Raising a lower bound a few operators at a time: 7 electrons in 6 orbitals of LiSe at 2.27 Å

LiSe, with its nuclei 2.27 Å apart along z. We keep 7 electrons in 6 atom-centred combinations of ROHF/def2-TZVP orbitals of the doublet, and freeze the other 30. They are 1 = sp(Li→Se), 2 = sp(Se→Li), 3 = sp(Se), 4 = px(Se), 5 = py(Se), 6 = px(Li).

Let a_p and b_p remove an up and a down electron from orbital p, and E_pq = a_p†a_q + b_p†b_q. Then H = Σ h_pq E_pq + ½ Σ (pq|rs) (E_pq E_rs − δ_qr E_ps) is defined by these rounded integrals, with h_pq = h_qp and (pq|rs) = (qp|rs) = (rs|pq). Any others are set to zero. That can drop small repulsion integrals, apart from their mean field, which we add to h. With that and the rounding, this H is only a model of the active space. Energies are in millihartree.
h11 = −1544, h22 = −2895, h33 = −2659, h44 = −2487, h55 = −2469, h66 = −1193, h12 = −329, h13 = −102, h23 = −253, h46 = −59
(11|11) = 238, (11|22) = 267, (11|33) = 218, (11|44) = 235, (11|55) = 237, (11|66) = 212, (22|22) = 558, (22|33) = 363, (22|44) = 416, (22|55) = 411, (22|66) = 202, (33|33) = 489, (33|44) = 387, (33|55) = 377, (33|66) = 161, (44|44) = 420, (44|55) = 366, (44|66) = 181, (55|55) = 409, (55|66) = 177, (66|66) = 239
(12|12) = 10, (13|13) = 18, (14|14) = 13, (15|15) = 18, (16|16) = 33, (23|23) = 18, (24|24) = 62, (25|25) = 59, (34|34) = 49, (35|35) = 45, (36|36) = 3, (45|45) = 23, (46|46) = 3
(11|12) = 22, (11|13) = −21, (11|23) = −6, (11|46) = 7, (22|12) = 37, (22|13) = −14, (22|23) = 4, (22|46) = 4, (33|12) = 11, (33|13) = 36, (33|23) = 32, (33|46) = −5, (44|12) = 21, (44|13) = 12, (44|23) = 29, (55|12) = 22, (55|13) = 9, (55|23) = 27, (55|46) = 2, (66|12) = 12, (66|13) = −24, (66|23) = −4
(12|13) = −8, (12|23) = −5, (12|46) = 3, (13|23) = 7, (13|46) = −2, (14|16) = 13, (14|24) = 17, (14|34) = 14, (14|36) = −4, (15|25) = 19, (15|35) = 13, (16|24) = 15, (16|34) = 6, (16|36) = −9, (23|46) = −3, (24|34) = 31, (24|36) = −7, (25|35) = 28, (26|34) = −3, (34|36) = −6

E₀ is the lowest energy of this finite-basis H for 7 electrons with total spin 1/2. ⟨H⟩ is linear in the moments γ_pq = ⟨E_pq⟩ and Γ(pq|rs) = ⟨E_pq E_rs⟩ − δ_qr γ_ps, the spin-free one- and two-electron reduced density matrices (RDMs). As H is real, we can take the state to be real, with γ_pq = γ_qp and Γ(pq|rs) = Γ(rs|pq) = Γ(qp|sr). Minimizing ⟨H⟩ over all values of the moments that meet a chosen set of necessary conditions is a semidefinite program, and gives a lower bound (the variational 2-RDM method, or bootstrap).

Our operators are the excitations E_pq, the triplet excitations M_pq = √6 b_p†a_q, the singlet pairs S_pq = b_q a_p + b_p a_q, the triplet pairs T_pq = √6 a_q a_p, the hole pairs S† and T†, and c_p = √2 a_p and c†. The square roots only clear fractions. Averaging a state over all directions of its spin leaves γ and Γ unchanged, so we always do so, for trial states too. Then γ and Γ determine the averages of our operators' products. Normal ordering gives
⟨M_pq†M_rs⟩ = 3δ_pr γ_qs − Γ(qp|rs) − 2Γ(qs|rp)
⟨S_pq†S_rs⟩ = Γ(pr|qs) + Γ(ps|qr)
For holes, add 2δ_pq w_rs + 2δ_rs w_pq − δ_ps w_rq − δ_rq w_ps to each Γ(pq|rs), where w = δ − γ.

The N-representability conditions that we impose are:
- Sum rules, two for the number of electrons and one for the total spin: Σ γ_pp = 7, Σ_r Γ(pq|rr) = 6γ_pq and Σ Γ(pq|qp) = −12.
- Box bounds: 0 ≤ γ_pp ≤ 2, 0 ≤ Γ(pp|qq) ≤ 4, and any other γ is within ±1 and Γ within ±2.
- ⟨A†A⟩ ≥ 0 for each single operator A above.
- The square O†O has ⟨O†O⟩ ≥ 0 for every real combination O of the operators in a chosen basis, so that their moment matrix ⟨A†B⟩ is positive semidefinite. It has a block for each type of operator, and the constant 1 counts as type E. Complete blocks give the P (S, T), Q (S†, T†) and G (E, M) conditions.

This H is small enough to diagonalize, so we do that first. To make a trial state, we take the main kets of the exact lowest state, and optimize and round their amplitudes. This trial state, which we don't normalize, gives an upper bound. In its kets, pq creates the singlet pair a_p†b_q† + a_q†b_p†, pp creates a_p†b_p†, and a lone p creates a_p†.
ψ = 500|22 33 44 5⟩ + 271|12 33 44 5⟩ + 176|22 33 46 5⟩ + 117|11 33 44 5⟩ + 79|12 33 46 5⟩ + 29|22 33 66 5⟩ + 26|11 33 46 5⟩ + 19|22 33 45 6⟩ − 13|11 22 33 5⟩ − 10|11 22 44 5⟩ + 10|12 33 66 5⟩ − 10|13 22 44 5⟩ + 8|12 33 45 6⟩ + 7|16 24 33 5⟩ + 6|25 33 44 1⟩ − 5|11 23 44 5⟩ − 5|11 23 46 5⟩ − 4|16 22 34 5⟩ − 4|22 44 66 5⟩ + 3|11 33 45 6⟩ + 3|11 33 66 5⟩ + 3|13 22 46 5⟩ − 2|11 24 36 5⟩
Its energy is U ≈ −10782.887, and its correlation energy, counted from the determinant of its most occupied natural orbitals, is 4.9. The orbitals hold 0.40, 1.60, 2.00, 1.83, 1.00 and 0.16 electrons, each rounded separately. By the gap we mean U minus the lower bound, and by a gain or loss a rise or fall of the lower bound. We also solve with complete blocks beforehand, and use that bound and E₀ to judge our progress and decide when to stop.

We start from 73 operators, and add 7 by a quick search that, after each solve, takes the candidate with the highest estimated gain per operator. That gives this basis:
Complete blocks: E, S, T†
Block S†: S22†, S23†, S33†, S44†, S45†, S55†, S56†
The bound is then −10794.68.

At each step we look for single operators or small groups that would rule out the current minimizer, and shortlist them, mainly by cheap estimates that use ψ. We try each candidate by solving again, and keep the one that raises the bound most per operator. Those that we show or work through are picked afterwards: the winner, and a sample that favours large gains and violations. Choices are made before rounding, and ties or very near ties are broken arbitrarily. Gains, losses and computed bounds follow from the rounded gaps, so a very small gain or loss shows as zero. Moments, matrix entries, weights and other diagnostics are each rounded from unrounded values, so they can disagree in the last digits, or show as zero when small. Numbers are computed in floating point unless they are called proved. Proved bounds are rounded outwards, and the windows between them come from the printed numbers, as do percentages. By the minimizer we mean the optimal moments, taken near their analytic centre if they aren't unique.

The dual solution is a certificate: it writes ⟨H⟩ as the bound plus nonnegative terms, such as weighted squares. A term's slack is its value in ψ, so the slacks add up to the gap and show where the bound, or ψ, falls short. In a tight certificate, an operator's square can therefore have a large weight only if the operator nearly annihilates ψ. A certificate's split into squares isn't unique, so squares that we quote in different places can come from different splits. If a square averages to −v at the minimizer, forcing it up to zero should raise the bound by about kv²/2, where k is its stiffness. A new operator often gains more than that, since it allows other squares too. One extra solve gives the stiffness of every square: 1/k = gᵀ(∇²Φ)⁻¹g, where g is the gradient of that average with respect to the independent moments, and Φ = −μ Σ log det is the interior-point solver's barrier, summed over the blocks and scalar inequalities, at the central path's point with μ = gap/200.

Step 1. The gap is 11.79. We try 13 candidates, and show 6.
Terms with most slack, taking at most one from each block: the square of E11 + 0.98 E66 + 0.78 E21 − 0.49 + … with weight 53 has 2.6; the square of S55† + 0.93 S44† + 0.91 S22† + 0.62 S33† + … with weight 16 has 1.4.
add | lowest eigenvector of the enlarged matrix | eigenvalue −v | eigenvector's square in ψ | k | kv²/2 | gain
M12, M21, M22 | 0.8 M21 − 0.5 M22 − 0.2 M12 | −0.16 | 0.031 | 120 | 1.5 | 2.67
M21, M22 | 0.9 M21 − 0.3 M22 | −0.13 | 0.009 | 180 | 1.5 | 2.24
M21, M22, M66 | 0.9 M21 − 0.3 M22 − 0.2 M66 | −0.15 | 0.016 | 170 | 1.9 | 2.68
S12† | 0.8 S22† + 0.4 S44† + 0.4 S55† + 0.3 S12† + … | −0.074 | 0.0023 | 440 | 1.2 | 1.37
S46† | 0.7 S44† + 0.5 S46† + 0.3 S55† + 0.2 S22† + … | −0.29 | 0.046 | 27 | 1.1 | 4.28
T14, T26 | 0.8 T26 − 0.6 T14 | −0.053 | 0.011 | 810 | 1.1 | 1.12
We keep S46†, which puts a singlet pair into px(Se) and px(Li). To see why S44† and S46† go together, note that S44†|22 33 66 5⟩ = −S46†|22 33 46 5⟩. These kets have amplitudes 29 and 176 in ψ, so they cancel in S44† + 0.16 S46†. Its square averages to 0.0015 in ψ, against 0.010 for S44† alone. The new certificate has S46† in the square of S44† + 0.34 S46† + 0.32 S22† + 0.24 S23† + …, with weight 25, and its cross terms with S46† supply −34 of the coefficient −118 of γ46 in ⟨H⟩.

Step 2. The gap is 7.51. We try 13 candidates, and show 8.
Terms with most slack: the square of E11 + 0.89 E66 + 0.72 E21 − 0.71 + … with weight 54 has 1.8; the square of S55† + 0.71 S22† + 0.6 S44† + 0.54 S33† + … with weight 28 has 1.3; the square of S16 − 0.4 S14 + 0.24 S24 − 0.17 S26 + … with weight 38 has 0.6.
The minimizer has Γ(44|44) = 1.31 (1.67 in ψ) and Γ(44|46) = 0.42 (0.51 in ψ; coefficient 0 in ⟨H⟩). For A = S44†, B = S46† and C = S66†,
⟨A†A⟩ = 4 − 4γ44 + 2Γ(44|44) = 0.076
⟨A†B⟩ = −2γ46 + 2Γ(44|46) = −0.177, ⟨B†B⟩ = 2 − γ44 − γ66 + Γ(44|66) + Γ(46|64) = 0.50
⟨A†C⟩ = 2Γ(46|46) = 0.05, ⟨B†C⟩ = −2γ46 + 2Γ(46|66) = −1.00, ⟨C†C⟩ = 4 − 4γ66 + 2Γ(66|66) = 3.32
So O = A + 0.7B + 0.2C has ⟨O†O⟩ = −0.054, against 0.0074 in ψ.
Adding S66† would give the enlarged matrix the lowest eigenvalue −0.046, whose eigenvector's square has stiffness 460, which suggests a gain of 0.49. It gains 0.72.
Other candidates:
add | eigenvector | −v | in ψ | k | kv²/2 | gain
M11, M12 | 0.9 M11 − 0.5 M12 | −0.048 | 0.018 | 230 | 0.26 | 0.50
M21, M22 | 0.9 M21 − 0.3 M22 | −0.082 | 0.0084 | 210 | 0.71 | 1.60
M21, M22, M46 | 0.9 M21 + 0.3 M46 − 0.3 M22 | −0.10 | 0.010 | 220 | 1.1 | 1.78
S11† | 0.7 S22† + 0.6 S55† + 0.2 S33† − 0.1 S11† + … | −0.022 | 0.0032 | 880 | 0.21 | 0.55
S12† | 0.8 S22† + 0.5 S55† + 0.3 S12† + 0.2 S44† + … | −0.064 | 0.0011 | 510 | 1.0 | 1.41
T14, T16 | T16 − 0.3 T14 | −0.032 | 0.0046 | 570 | 0.29 | 0.38
T16, T26 | 0.9 T16 − 0.4 T26 | −0.036 | 0.0012 | 480 | 0.31 | 0.39
We keep S12†, which puts a singlet pair into sp(Li→Se) and sp(Se→Li). The operator S12† + 2 S22† puts an electron into the bonding combination of sp(Li→Se) and sp(Se→Li), φ1 + 2φ2 (where φ_p is orbital p), which already holds 2.00 electrons. So its square averages to only 0.018 in ψ, against 0.68 for S12† alone. The new certificate has S12† in the square of S22† + 0.78 S55† + 0.55 S44† + 0.26 S12† + …, with weight 21, and its cross terms with S12† supply 22 of the coefficient 74 of Γ(12|22) in ⟨H⟩.

Step 3. The gap is 6.10. We try 12 candidates, and show 9.
Slack in each block or other part of the certificate, leaving out any that rounds to zero: single operators 0.5, E 3.3, S 1.5, S† 0.7, T† 0.1.
(a) The minimizer has Γ(12|12) = 0.17 (0.27 in ψ; coefficient 10 in ⟨H⟩, counting every term with this moment) and Γ(22|22) = 1.18 (1.26 in ψ). For A = S22†, B = S12† and C = S11†,
⟨A†A⟩ = 4 − 4γ22 + 2Γ(22|22) = 0.106
⟨A†B⟩ = −2γ12 + 2Γ(12|22) = −0.282, ⟨B†B⟩ = 2 − γ11 − γ22 + Γ(11|22) + Γ(12|21) = 0.811
⟨A†C⟩ = 2Γ(12|12) = 0.330, ⟨B†C⟩ = −2γ12 + 2Γ(11|12) = −1.35, ⟨C†C⟩ = 4 − 4γ11 + 2Γ(11|11) = 2.46
So O = A + 0.9B + 0.4C has ⟨O†O⟩ = −0.059, against 0.059 in ψ.
Adding S11† would give eigenvalue −0.043 and stiffness 760, so we expect 0.70. It gains 1.04.
(b) The minimizer has γ55 = 1.232 (1.00 in ψ), γ11 = 0.408, γ33 = 1.970, Γ(11|33) = 0.788, Γ(13|31) = −0.400, Γ(15|35) = −0.017 and Γ(55|55) = 0.467. For O = S55† + 0.9 S13†,
⟨O†O⟩ = [4 − 4γ55 + 2Γ(55|55)] + 0.81[2 − γ11 − γ33 + Γ(11|33) + Γ(13|31)] + 3.6Γ(15|35) = 0.006 + 0.008 − 0.061 = −0.047, against 0.0011 in ψ.
Adding S13† would give eigenvalue −0.046 and stiffness 220, so we expect 0.23. It gains 0.82.
(c) The minimizer has Γ(11|22) = 0.391 (0.34 in ψ), Γ(12|21) = 0.39 (0.34 in ψ; coefficient 10 in ⟨H⟩), γ12 = 0.788, γ22 = 1.56, Γ(12|22) = 0.648 and Γ(22|22) = 1.18. For O = M21 − 0.3 M22,
⟨O†O⟩ = [3γ11 − 2Γ(11|22) − Γ(12|21)] + 0.09[3γ22 − 3Γ(22|22)] − 0.6[3γ12 − 3Γ(12|22)] = 0.052 + 0.103 − 0.252 = −0.097, against 0.019 in ψ.
Adding M21 and M22 would give eigenvalue −0.093 and stiffness 200, so we expect 0.86. They gain 1.69.
Gains from other candidates: M11 and M12 → 0.83; M11 and M21 → 0.49; M21, M22 and M66 → 2.02; T14 and T16 → 0.54; T14, T16 and T24 → 0.68; T16 and T26 → 0.63.
We keep S11†, which puts a singlet pair into sp(Li→Se). The operator S11† + 2 S12† puts an electron into the bonding combination of sp(Li→Se) and sp(Se→Li), φ1 + 2φ2, which already holds 2.00 electrons. So its square averages to only 0.021 in ψ, against 2.5 for S11† alone. The new certificate has S11† in the square of S23† − 0.99 S12† − 0.82 S22† − 0.42 S11† + …, with weight 15, and its cross terms with S11† supply 25 of the coefficient 44 of Γ(11|12) in ⟨H⟩.

Step 4. The gap is 5.06. We try 12 candidates, and show 8.
Terms with most slack: the square of E11 + 0.86 E66 + 0.69 E21 − 0.6 + … with weight 54 has 1.2; the square of S16 − 0.27 S26 − 0.23 S14 + 0.18 S24 + … with weight 47 has 0.5.
(a) The minimizer has Γ(12|21) = 0.377 (0.34 in ψ; coefficient 10 in ⟨H⟩), Γ(11|22) = 0.377 (0.342 in ψ), γ22 = 1.578 (1.600 in ψ), γ11 = 0.403, Γ(11|11) = 0.054 and Γ(22|22) = 1.212. For O = M11 + M22,
⟨O†O⟩ = [3γ11 − 3Γ(11|11)] + [3γ22 − 3Γ(22|22)] − 2[Γ(11|22) + 2Γ(12|21)] = 1.047 + 1.098 − 2.262 = −0.117, against 0.006 in ψ.
Adding M11 and M22 would give eigenvalue −0.058 and stiffness 260, so we expect 0.44. They gain 0.62.
(b) The minimizer has γ12 = 0.790 and Γ(12|22) = 0.655. For O = M21 − 0.3 M22,
⟨O†O⟩ = [3γ11 − 2Γ(11|22) − Γ(12|21)] + 0.09[3γ22 − 3Γ(22|22)] − 0.6[3γ12 − 3Γ(12|22)] = 0.078 + 0.099 − 0.243 = −0.066, against 0.019 in ψ.
Adding M21 and M22 would give eigenvalue −0.062 and stiffness 370, so we expect 0.71. They gain 1.26.
(c) The minimizer has Γ(44|44) = 1.37 (1.67 in ψ). For A = S44†, B = S46† and C = S66†,
⟨A†A⟩ = 4 − 4γ44 + 2Γ(44|44) = 0.056
⟨A†B⟩ = −2γ46 + 2Γ(44|46) = −0.155, ⟨B†B⟩ = 2 − γ44 − γ66 + Γ(44|66) + Γ(46|64) = 0.46
⟨A†C⟩ = 2Γ(46|46) = 0.08, ⟨B†C⟩ = −2γ46 + 2Γ(46|66) = −1.02, ⟨C†C⟩ = 4 − 4γ66 + 2Γ(66|66) = 3.28
So O = A + 0.7B + 0.2C has ⟨O†O⟩ = −0.058, against 0.0074 in ψ.
Adding S66† would give eigenvalue −0.045 and stiffness 430, so we expect 0.44. It gains 0.62.
Gains from other candidates: M21, M22 and M66 → 1.55; S13† → 0.52; S15†, S25† and S35† → 1.31; T14, T16 and T24 → 0.66; T16 and T26 → 0.56.
We keep M21 and M22. The operator M22 − 2 M21 takes an electron from the antibonding combination of sp(Se→Li) and sp(Li→Se), φ2 − 2φ1, which holds only 0.007 electrons. So its square averages to only 0.035 in ψ, against 1.0 for M22 alone. The new certificate has M22 in the square of M21 − 0.39 M22, with weight 35.

Step 5. The gap is 3.80. We try 20 candidates, and show 6.
Slack by part: single operators 0.37, E 1.87, M 0.15, S 0.81, S† 0.50, T† 0.10.
The minimizer has Γ(44|44) = 1.42 (1.67 in ψ). For A = S44†, B = S46† and C = S66†,
⟨A†A⟩ = 4 − 4γ44 + 2Γ(44|44) = 0.048
⟨A†B⟩ = −2γ46 + 2Γ(44|46) = −0.141, ⟨B†B⟩ = 2 − γ44 − γ66 + Γ(44|66) + Γ(46|64) = 0.44
⟨A†C⟩ = 2Γ(46|46) = 0.08, ⟨B†C⟩ = −2γ46 + 2Γ(46|66) = −1.02, ⟨C†C⟩ = 4 − 4γ66 + 2Γ(66|66) = 3.29
So O = A + 0.7B + 0.2C has ⟨O†O⟩ = −0.056, against 0.0074 in ψ.
Adding S66† would give eigenvalue −0.042 and stiffness 450, so we expect 0.40. It gains 0.52.
Other candidates:
add | eigenvector | −v | in ψ | k | kv²/2 | gain
M44 | 0.9 M21 − 0.4 M22 + 0.07 M44 | −0.0046 | 0.0037 | 8500 | 0.09 | 0.13
M46 | 0.9 M21 + 0.4 M46 − 0.3 M22 | −0.012 | 0.0055 | 720 | 0.05 | 0.15
M64 | 0.9 M21 − 0.4 M22 − 0.04 M64 | −0.0061 | 0.0068 | 11000 | 0.20 | 0.20
M66 | 0.9 M21 − 0.4 M22 − 0.1 M66 | −0.010 | 0.0076 | 3900 | 0.20 | 0.29
T16, T26 | 0.9 T16 − 0.4 T26 | −0.030 | 0.0007 | 540 | 0.24 | 0.25
We keep S66†, which puts a singlet pair into px(Li). The operator S66† + 3.4 S46† puts an electron into the bonding combination of px(Li) and px(Se), φ6 + 3.4φ4, which already holds 1.99 electrons. So its square averages to only 0.079 in ψ, against 3.3 for S66† alone. The new certificate has S66† in the square of S44† + 0.47 S46† + 0.45 S22† + 0.1 S66† + …, with weight 22.

Step 6. The gap is 3.28. We try 19 candidates, and show 9.
Terms with most slack: the square of E21 + 0.95 E66 + 0.8 E11 − 0.66 + … with weight 42 has 0.6; the square of S16 − 0.35 S26 − 0.14 S36 + 0.11 S24 + … with weight 53 has 0.32; the square of S33† + 0.91 S22† + 0.83 S44† + 0.63 S12† + … with weight 22 has 0.19.
(a) The minimizer has Γ(22|44) = 2.80 (2.92 in ψ). For A = S24† and B = S14†,
⟨A†A⟩ = 2 − γ22 − γ44 + Γ(22|44) + Γ(24|42) = 0
⟨A†B⟩ = −γ12 + Γ(12|44) + Γ(14|42) = −0.059, ⟨B†B⟩ = 2 − γ11 − γ44 + Γ(11|44) + Γ(14|41) = 0.21
So O = A + 0.3B has ⟨O†O⟩ = −0.017, against 0.0005 in ψ.
Adding S14† and S24† would give eigenvalue −0.015 and stiffness 1400, so we expect 0.16. They gain 0.38, though neither helps alone.
(b) The minimizer has Γ(22|66) = 0.32 (0.28 in ψ). For A = M26 and B = M24,
⟨A†A⟩ = 3γ66 − 2Γ(22|66) − Γ(26|62) = 0.028
⟨A†B⟩ = 3γ46 − 2Γ(22|46) − Γ(24|62) = 0.245, ⟨B†B⟩ = 3γ44 − 2Γ(22|44) − Γ(24|42) = 1.17
So O = A − 0.2B has ⟨O†O⟩ = −0.023, against 0.0038 in ψ.
Adding M24 and M26 would give eigenvalue −0.022 and stiffness 980, so we expect 0.24. They gain 0.33, though neither helps alone.
(c) The minimizer has Γ(22|66) = 0.32 (0.28 in ψ) and Γ(12|21) = 0.352 (0.335 in ψ; coefficient 10 in ⟨H⟩). For A = M11, B = M22, C = M66 and D = M64,
⟨A†A⟩ = 3γ11 − 3Γ(11|11) = 1.038
⟨A†B⟩ = −Γ(11|22) − 2Γ(12|21) = −1.056, ⟨B†B⟩ = 3γ22 − 3Γ(22|22) = 1.057
⟨A†C⟩ = −Γ(11|66) − 2Γ(16|61) = 0.020, ⟨B†C⟩ = −Γ(22|66) − 2Γ(26|62) = −0.057, ⟨C†C⟩ = 3γ66 − 3Γ(66|66) = 0.523
⟨A†D⟩ = −Γ(11|46) − 2Γ(14|61) = 0.078, ⟨B†D⟩ = −Γ(22|46) − 2Γ(24|62) = −0.059, ⟨C†D⟩ = 3γ46 − 3Γ(46|66) = 1.56, ⟨D†D⟩ = 3γ44 − 2Γ(44|66) − Γ(46|64) = 4.83
So O = A + B + 0.9C − 0.3D has ⟨O†O⟩ = −0.079, against 0.017 in ψ.
Adding M11, M64 and M66 would give eigenvalue −0.028 and stiffness 660, so we expect 0.26. They gain 0.78, and separately they gain 0.15, 0.18 and 0.26.
Gains from other candidates: M11 → 0.15; M14, M24 and M26 → 0.40; M44 → 0.12; M46 → 0.12; M66 → 0.26; S14†, S16† and S24† → 0.46.
We keep M11, M64 and M66. The operator M64 − 3.4 M66 takes an electron from the antibonding combination of px(Se) and px(Li), φ4 − 3.4φ6, which holds only 0.007 electrons. So its square averages to only 0.18 in ψ, against 5.0 for M64 alone. The new certificate has M64 in the square of M22 − 0.82 M21 + 0.68 M11 + 0.57 M66 − 0.17 M64, with weight 26, and its cross terms with M64 supply 12 of the coefficient 26 of Γ(14|61) in ⟨H⟩.

Step 7. The gap is 2.496. We try 15 candidates, and show 8.
add | eigenvector | −v | in ψ | k | kv²/2 | gain
M32 | 0.6 M11 + 0.5 M22 + 0.5 M32 + 0.4 M66 + … | −0.010 | 0.0028 | 2400 | 0.12 | 0.405
M44, M46, M55 | 0.8 M46 + 0.5 M21 − 0.2 M44 − 0.2 M22 + … | −0.026 | 0.0043 | 510 | 0.17 | 0.404
M46 | 0.7 M46 + 0.6 M21 − 0.4 M22 − 0.1 M11 + … | −0.011 | 0.0052 | 540 | 0.033 | 0.160
M46, M55 | 0.7 M46 + 0.6 M21 − 0.3 M22 + 0.1 M66 + … | −0.018 | 0.0049 | 440 | 0.071 | 0.239
M55 | 0.9 M21 + 0.2 M11 − 0.2 M22 + 0.03 M55 + … | −0.0019 | 0.0051 | 7200 | 0.013 | 0.040
S13† | 0.7 S13† + 0.5 S33† + 0.4 S23† − 0.2 S46† + … | −0.010 | 0.0006 | 1100 | 0.055 | 0.175
S14†, S16†, S24† | 0.9 S24† + 0.4 S14† + 0.05 S16† | −0.015 | 0.0015 | 1000 | 0.11 | 0.166
S14†, S24† | S24† + 0.3 S14† | −0.013 | 0.0004 | 1100 | 0.093 | 0.144
We keep M32, which moves an electron from sp(Se→Li) to sp(Se) and flips its spin. Since M32 puts an electron into the nearly full sp(Se), it nearly annihilates ψ, and its square averages to only 0.0036 there. The new certificate has M32 in the square of M22 + 0.82 M11 + 0.58 M32 + 0.49 M66 + …, with weight 37.

Step 8. The gap is 2.091. We try 15 candidates, and show 7.
Terms with most slack: the square of E21 + 0.71 E66 + 0.66 E11 − 0.63 E22 + … with weight 57 has 0.31; the square of M22 + 0.82 M11 + 0.57 M32 + 0.49 M66 + … with weight 38 has 0.22.
add | eigenvector | −v | in ψ | k | kv²/2 | gain
M33 | 0.6 M22 + 0.4 M33 + 0.4 M11 − 0.3 M21 + … | −0.0054 | 0.0020 | 2200 | 0.032 | 0.151
M44, M46 | 0.8 M46 + 0.5 M21 − 0.3 M22 − 0.2 M44 + … | −0.015 | 0.0047 | 790 | 0.089 | 0.246
M44, M46, M55 | 0.8 M46 + 0.5 M21 − 0.2 M44 − 0.2 M22 + … | −0.022 | 0.0035 | 730 | 0.18 | 0.349
M46 | 0.6 M21 + 0.6 M46 − 0.4 M22 − 0.1 M11 + … | −0.010 | 0.0044 | 760 | 0.038 | 0.148
M46, M55 | 0.7 M46 + 0.6 M21 − 0.3 M22 + 0.1 M66 + … | −0.016 | 0.0039 | 570 | 0.073 | 0.228
S13† | 0.7 S13† + 0.6 S33† + 0.2 S23† − 0.2 S46† + … | −0.0075 | 0.00027 | 2000 | 0.056 | 0.157
T12, T13, T23 | 0.8 T12 − 0.6 T13 + 0.3 T23 | −0.013 | 0.0042 | 1100 | 0.093 | 0.065
We keep S13†, which puts a singlet pair into sp(Li→Se) and sp(Se). Since S13† puts an electron into the nearly full sp(Se), it nearly annihilates ψ, and its square averages to only 0.0013 there. The new certificate has S13† in the square of S33† + 0.53 S13† − 0.22 S22† + 0.08 S11† + …, with weight 43, and its cross terms with S13† supply −99 of the coefficient −204 of γ13 in ⟨H⟩.

Step 9. The gap is 1.934. We try 13 candidates.
As a check, we then solve for each operator not yet in block M, with these gains: M12 → 0.021; M13 → 0.015; M14 → 0.000; M15 → 0.000; M16 → 0.000; M23 → 0.026; M24 → 0.000; M25 → 0.000; M26 → 0.000; M31 → 0.035; M33 → 0.057; M34 → 0.000; M35 → 0.000; M36 → 0.000; M41 → 0.000; M42 → 0.000; M43 → 0.000; M44 → 0.004; M45 → 0.000; M46 → 0.131; M51 → 0.000; M52 → 0.000; M53 → 0.000; M54 → 0.000; M55 → 0.000; M56 → 0.000; M61 → 0.000; M62 → 0.000; M63 → 0.000; M65 → 0.000.
The best of these is also the best of our candidates. We keep M46, which moves an electron from px(Li) to px(Se) and flips its spin.

Step 10. The gap is 1.803. We try 12 candidates, and show 8.
Slack by part: single operators 0.16, E 0.87, M 0.26, S 0.21, S† 0.27, T† 0.03.
add | eigenvector | −v | in ψ | k | kv²/2 | gain
M13 | 0.6 M21 + 0.5 M46 + 0.4 M32 + 0.018 M13 + … | −0.0015 | 0.0027 | 4200 | 0.005 | 0.027
M23 | 0.6 M21 + 0.5 M46 + 0.4 M32 − 0.03 M23 + … | −0.0013 | 0.0026 | 4900 | 0.004 | 0.029
M33 | 0.6 M22 + 0.5 M11 + 0.4 M33 − 0.2 M46 + … | −0.0021 | 0.0020 | 3800 | 0.008 | 0.058
M44, M55 | 0.8 M46 + 0.5 M21 − 0.3 M44 − 0.1 M22 + … | −0.013 | 0.0033 | 990 | 0.084 | 0.214
M55 | 0.8 M46 + 0.5 M21 + 0.2 M66 + 0.05 M55 + … | −0.0073 | 0.0036 | 1400 | 0.037 | 0.099
S14†, S16†, S24† | 0.9 S24† + 0.5 S14† + 0.07 S16† | −0.0072 | 0.00073 | 1200 | 0.031 | 0.054
S14†, S24† | 0.9 S24† + 0.3 S14† | −0.0057 | 0.00016 | 1400 | 0.023 | 0.038
S14†, S24†, S26† | 0.9 S24† + 0.4 S14† − 0.1 S26† | −0.0065 | 0.00051 | 1400 | 0.030 | 0.050
We keep M44 and M55. The new certificate has M55 in the square of M21 − 0.99 M22 + 0.85 M46 + 0.06 M55 + …, with weight 14.

Step 11. The gap is 1.589. We try 12 candidates, and show 7.
add | eigenvector | −v | in ψ | k | kv²/2 | gain
M12 | 0.6 M11 + 0.4 M66 + 0.4 M46 − 0.3 M12 + … | −0.0035 | 0.0039 | 4300 | 0.026 | 0.046
M23 | 0.6 M21 + 0.5 M46 + 0.4 M32 − 0.03 M23 + … | −0.0013 | 0.0017 | 10000 | 0.008 | 0.026
M33 | 0.6 M22 + 0.5 M11 + 0.4 M33 + 0.3 M66 + … | −0.0026 | 0.0020 | 3700 | 0.013 | 0.065
S14†, S34† | S34† + 0.09 S14† | −0.0013 | 0.00008 | 19000 | 0.016 | 0.047
S15†, S25† | 0.9 S25† + 0.4 S15† | −0.0078 | 0.0022 | 1200 | 0.037 | 0.090
S16†, S34† | S34† − 0.03 S16† | −0.0014 | 0.00021 | 51000 | 0.050 | 0.055
T16, T26 | 0.9 T16 − 0.4 T26 | −0.0036 | 0.00079 | 2700 | 0.017 | 0.022
We keep M33, which flips the spin in sp(Se).

Step 12. The gap is 1.524. We try 12 candidates, and show 7.
Terms with most slack: the square of M22 + 0.83 M11 + 0.55 M32 + 0.44 M66 + … with weight 40 has 0.22; the square of E21 + 0.88 E11 + 0.62 E66 + 0.61 E46 + … with weight 53 has 0.16.
add | eigenvector | −v | in ψ | k | kv²/2 | gain
M12 | 0.7 M11 + 0.4 M66 + 0.4 M46 − 0.3 M12 + … | −0.0041 | 0.0041 | 5200 | 0.044 | 0.072
M23 | 0.6 M21 + 0.6 M46 + 0.4 M11 − 0.03 M23 + … | −0.0012 | 0.0021 | 15000 | 0.011 | 0.023
S14†, S34† | S34† + 0.08 S14† | −0.0012 | 0.00007 | 25000 | 0.018 | 0.043
S15†, S25† | 0.9 S25† + 0.4 S15† | −0.0081 | 0.0023 | 1400 | 0.046 | 0.088
S16†, S34† | S34† − 0.03 S16† | −0.0013 | 0.00019 | 56000 | 0.047 | 0.050
T12, T46 | 0.9 T46 − 0.5 T12 | −0.0015 | 0.0038 | 13000 | 0.015 | 0.021
T16, T26 | 0.9 T16 − 0.4 T26 | −0.0039 | 0.00077 | 2800 | 0.021 | 0.027
We keep M12, which moves an electron from sp(Se→Li) to sp(Li→Se) and flips its spin. Note that M11|12 33 44 5⟩ = M12|22 33 44 5⟩. These kets have amplitudes 271 and 500 in ψ, so they cancel in M11 − 0.54 M12. Its square averages to 0.013 in ψ, against 1.0 for M11 alone. The new certificate has M12 in the square of M11 + 0.68 M21 + 0.68 M46 − 0.44 M12 + …, with weight 11, and its cross terms with M12 supply 30 of the coefficient 44 of Γ(11|12) in ⟨H⟩.

Step 13. The gap is 1.452. We try 22 candidates, and show 10.
add | eigenvector | −v | in ψ | k | kv²/2 | gain
M13 | 0.6 M11 + 0.5 M21 + 0.5 M46 + 0.017 M13 + … | −0.0012 | 0.0026 | 23000 | 0.017 | 0.029
M23 | 0.6 M11 + 0.5 M21 + 0.4 M46 − 0.03 M23 + … | −0.0012 | 0.0026 | 24000 | 0.017 | 0.030
M26, M41, M42 | 0.9 M41 − 0.3 M42 + 0.2 M26 | −0.0031 | 0.0017 | 360 | 0.002 | 0.002
M31 | 0.6 M11 + 0.4 M46 + 0.4 M31 + 0.4 M21 + … | −0.0017 | 0.0018 | 6100 | 0.009 | 0.034
S15†, S25† | 0.9 S25† + 0.4 S15† | −0.0067 | 0.0022 | 1500 | 0.034 | 0.068
S25†, S35† | S35† − 0.04 S25† | −0.00025 | 0.0012 | 55000 | 0.002 | 0.005
T12, T13, T23 | 0.8 T12 − 0.5 T13 + 0.2 T23 | −0.0016 | 0.0037 | 2300 | 0.003 | 0.003
T12, T46 | 0.9 T46 − 0.4 T12 | −0.0010 | 0.0037 | 18000 | 0.009 | 0.013
T16, T26 | 0.9 T16 − 0.4 T26 | −0.0027 | 0.00079 | 3100 | 0.011 | 0.014
T16, T26, T34 | 0.9 T16 − 0.4 T26 − 0.01 T34 | −0.0032 | 0.00068 | 3000 | 0.015 | 0.019
We keep M31, which moves an electron from sp(Li→Se) to sp(Se) and flips its spin.

In tables, O combines the new operators, and perhaps some already in the basis, so that its square has a negative average at the minimizer.

Steps 14 and 15, showing only what we keep:
step | gap | add | O | ⟨O†O⟩ | in ψ | gain
14 | 1.418 | S16†, S34† | S34† − 0.03 S16† | −0.0015 | 0.00019 | 0.065
15 | 1.353 | S15†, S25† | S25† + 0.5 S15† | −0.0076 | 0.0028 | 0.060

With 21 operators added, the bound is −10784.180 and the gap is 1.293. We stop here, because little is left to gain in this way.

To judge what completing one block would gain, we can add up kv²/2 over the negative eigenvectors that it would have at the last minimizer:
block | lowest eigenvalue | Σ kv²/2 | gain
M | −0.011 | 0.079 | 0.226
S† | −0.0026 | 0.026 | 0.062
T | −0.0036 | 0.032 | 0.072
Completing every block, which gives all of P, Q and G, would leave a gap of 0.952. Adding the T1 and T2 conditions as well, ⟨O†O + OO†⟩ ≥ 0 for every cubic O, would leave 0.220.

The sum-of-squares certificate for the conditions that we chose, rounded to rational numbers and verified in exact arithmetic, proves E₀ ≥ −10784.181. These are some of its main squares:
weight | operator | slack
110 | E24 + 0.47 E34 + 0.41 E16 + 0.34 E14 + … | 0.05
98 | E21 − 0.65 E22 + 0.59 E11 + 0.35 E66 + … | 0.08
49 | E22 + 0.7 E11 + 0.58 E32 − 1.5 + … | 0.07
40 | S11 − 0.81 S12 + 0.21 S22 − 0.08 S13 + … | 0.04
35 | M11 + 0.79 M22 + 0.51 M66 + 0.34 M32 + … | 0.17
32 | S13† + 0.65 S12† + 0.4 S44† + 0.34 S11† + … | 0.02

With the trial state, we have proved −10784.181 ≤ E₀ ≤ −10782.887, a window of 1.294, or 26% of ψ's correlation energy. Our earlier diagonalization gave E₀ ≈ −10783.016, so the lower bound is off by 1.165 and the upper by 0.129.